Temple's bound as a function of the coupling for a quadratic-plus-quartic potential in two dimensions

(a) A particle in two dimensions has H = −∇² + V with V = r² + gP and P = r⁴ − 2r² (ħ²/2m = 1). E₀ is its lowest energy with angular momentum ℓ = 3. Enclose E₀ by explicit functions of a small g ≥ 0.
(b) As in (a), with V = 4r² + gP.

Bounds are rounded outwards (lower ones down, upper ones up). Percentage gaps come from the rounded numbers as printed.

(a) Writing ψ = r³e^(3iθ)f(r) makes f a radial function in 8 dimensions, with ∇²f = f″ + 7f′/r and weight r⁷.

At g = 0, φ = e^(−r²/2) has energy 8 and the next level is 12. As
  P + 1 = r⁴ − 2r² + 1 = (r² − 1)² ≥ 0
the next level stays at or above 12 − g. Averaging over the normalized φ², ⟨rⁿ⁺²⟩/⟨rⁿ⟩ = (n + 8)/2, so ⟨r²⟩ = 4, ⟨r⁴⟩ = 20, ⟨r⁶⟩ = 120, ⟨r⁸⟩ = 840, ⟨r¹⁰⟩ = 6720, ⟨r¹²⟩ = 60480, ⟨r¹⁴⟩ = 604800 and ⟨r¹⁶⟩ = 6652800. Then
  ⟨P⟩ = ⟨r⁴ − 2r²⟩ = 20 − 8 = 12
  ⟨P²⟩ = ⟨r⁸ − 4r⁶ + 4r⁴⟩ = 840 − 480 + 80 = 440
so for g < 4/13, Temple's inequality puts E₀ between η = 8 + 12g and η − 296g²/(4 − 13g).

The state f = (1 + gh)φ with h = −r⁴/8 − 3r²/4 + 11/2 has ⟨h⟩ = 0 and cancels the first order, leaving (H − η)f = g²Rφ with R = (P − 12)h = −r⁸/8 − r⁶/2 + 17r⁴/2 − 2r² − 66. Here
  ⟨h²⟩ = ⟨r⁸/64 + 3r⁶/16 − 13r⁴/16 − 33r²/4 + 121/4⟩ = 105/8 + 45/2 − 65/4 − 33 + 121/4 = 133/8
  ⟨R⟩ = ⟨−r⁸/8 − r⁶/2 + 17r⁴/2 − 2r² − 66⟩ = −105 − 60 + 170 − 8 − 66 = −69
  ⟨hR⟩ = ⟨r¹²/64 + 5r¹⁰/32 − 11r⁸/8 − 71r⁶/8 + 113r⁴/2 + 77r²/2 − 363⟩ = 945 + 1050 − 1155 − 1065 + 1130 + 154 − 363 = 696
  ⟨R²⟩ = ⟨r¹⁶/64 + r¹⁴/8 − 15r¹²/8 − 8r¹⁰ + 363r⁸/4 + 32r⁶ − 1118r⁴ + 264r² + 4356⟩ = 103950 + 75600 − 113400 − 53760 + 76230 + 3840 − 22360 + 1056 + 4356 = 75512
So the squared norm is N = 1 + 133g²/8, and the form of H − η is q = 696g³ − 69g². With Δ = 4 − 13g, Temple's inequality reads (Δq − g⁴⟨R²⟩)/(ΔN − q) ≤ E₀ − η ≤ q/N while ΔN > q, that is
  (−276g² + 3681g³ − 84560g⁴)/(4 − 13g + 271g²/2 − 7297g³/8) ≤ E₀ − η ≤ (696g³ − 69g²)/(1 + 133g²/8)
Both sides start with the second-order term −69g².

The earlier formula gives the better lower bound at g = 1/17. At three couplings, the best bounds on E₀ and their gap as a share of the second-order term are
g | lower | upper | numerical (uncertified) | size of that term | gap
1/85 | 8.13242 | 8.13278 | 8.13261 | 0.00955 | 3.8%
1/34 | 8.2967 | 8.3116 | 8.3061 | 0.0597 | 25%
1/17 | 8.389 | 8.615 | 8.549 | 0.239 | 95%

(b) At g = 0, φ = e^(−r²) has energy 16 and the next level is 24. As
  P + 1 = r⁴ − 2r² + 1 = (r² − 1)² ≥ 0
the next level stays at or above 24 − g. Averaging over the normalized φ², ⟨rⁿ⁺²⟩/⟨rⁿ⟩ = (n + 8)/4, so ⟨r²⟩ = 2, ⟨r⁴⟩ = 5, ⟨r⁶⟩ = 15, ⟨r⁸⟩ = 105/2, ⟨r¹⁰⟩ = 210, ⟨r¹²⟩ = 945, ⟨r¹⁴⟩ = 4725 and ⟨r¹⁶⟩ = 51975/2. Then
  ⟨P⟩ = ⟨r⁴ − 2r²⟩ = 5 − 4 = 1
  ⟨P²⟩ = ⟨r⁸ − 4r⁶ + 4r⁴⟩ = 105/2 − 60 + 20 = 25/2
so for g < 4, Temple's inequality puts E₀ between η = 16 + g and η − (23/2)g²/(8 − 2g).

The state f = (1 + gh)φ with h = −r⁴/16 − r²/16 + 7/16 has ⟨h⟩ = 0 and cancels the first order, leaving (H − η)f = g²Rφ with R = (P − 1)h = −r⁸/16 + r⁶/16 + 5r⁴/8 − 13r²/16 − 7/16. Here
  ⟨h²⟩ = ⟨r⁸/256 + r⁶/128 − 13r⁴/256 − 7r²/128 + 49/256⟩ = 105/512 + 15/128 − 65/256 − 7/64 + 49/256 = 77/512
  ⟨R⟩ = ⟨−r⁸/16 + r⁶/16 + 5r⁴/8 − 13r²/16 − 7/16⟩ = −105/32 + 15/16 + 25/8 − 13/8 − 7/16 = −41/32
  ⟨hR⟩ = ⟨r¹²/256 − 9r⁸/128 + 5r⁶/128 + 45r⁴/128 − 21r²/64 − 49/256⟩ = 945/256 − 945/256 + 75/128 + 225/128 − 21/32 − 49/256 = 383/256
  ⟨R²⟩ = ⟨r¹⁶/256 − r¹⁴/128 − 19r¹²/256 + 23r¹⁰/128 + 11r⁸/32 − 137r⁶/128 + 29r⁴/256 + 91r²/128 + 49/256⟩ = 51975/512 − 4725/128 − 17955/256 + 2415/64 + 1155/64 − 2055/128 + 145/256 + 91/64 + 49/256 = 18621/512
So the squared norm is N = 1 + 77g²/512, and the form of H − η is q = 383g³/256 − 41g²/32. With Δ = 8 − 2g, Temple's inequality reads (Δq − g⁴⟨R²⟩)/(ΔN − q) ≤ E₀ − η ≤ q/N while ΔN > q, that is
  (−41g²/4 + 465g³/32 − 20153g⁴/512)/(8 − 2g + 159g²/64 − 115g³/64) ≤ E₀ − η ≤ (383g³/256 − 41g²/32)/(1 + 77g²/512)
Both sides start with the second-order term −41g²/32.

The earlier formula gives the better lower bound at g = 1/2. At three couplings, the best bounds on E₀ and their gap as a share of the second-order term are
g | lower | upper | numerical (uncertified) | size of that term | gap
1/10 | 16.08825 | 16.08871 | 16.08849 | 0.0128 | 3.6%
1/4 | 16.1756 | 16.1939 | 16.1870 | 0.0801 | 23%
1/2 | 16.089 | 16.372 | 16.289 | 0.320 | 88%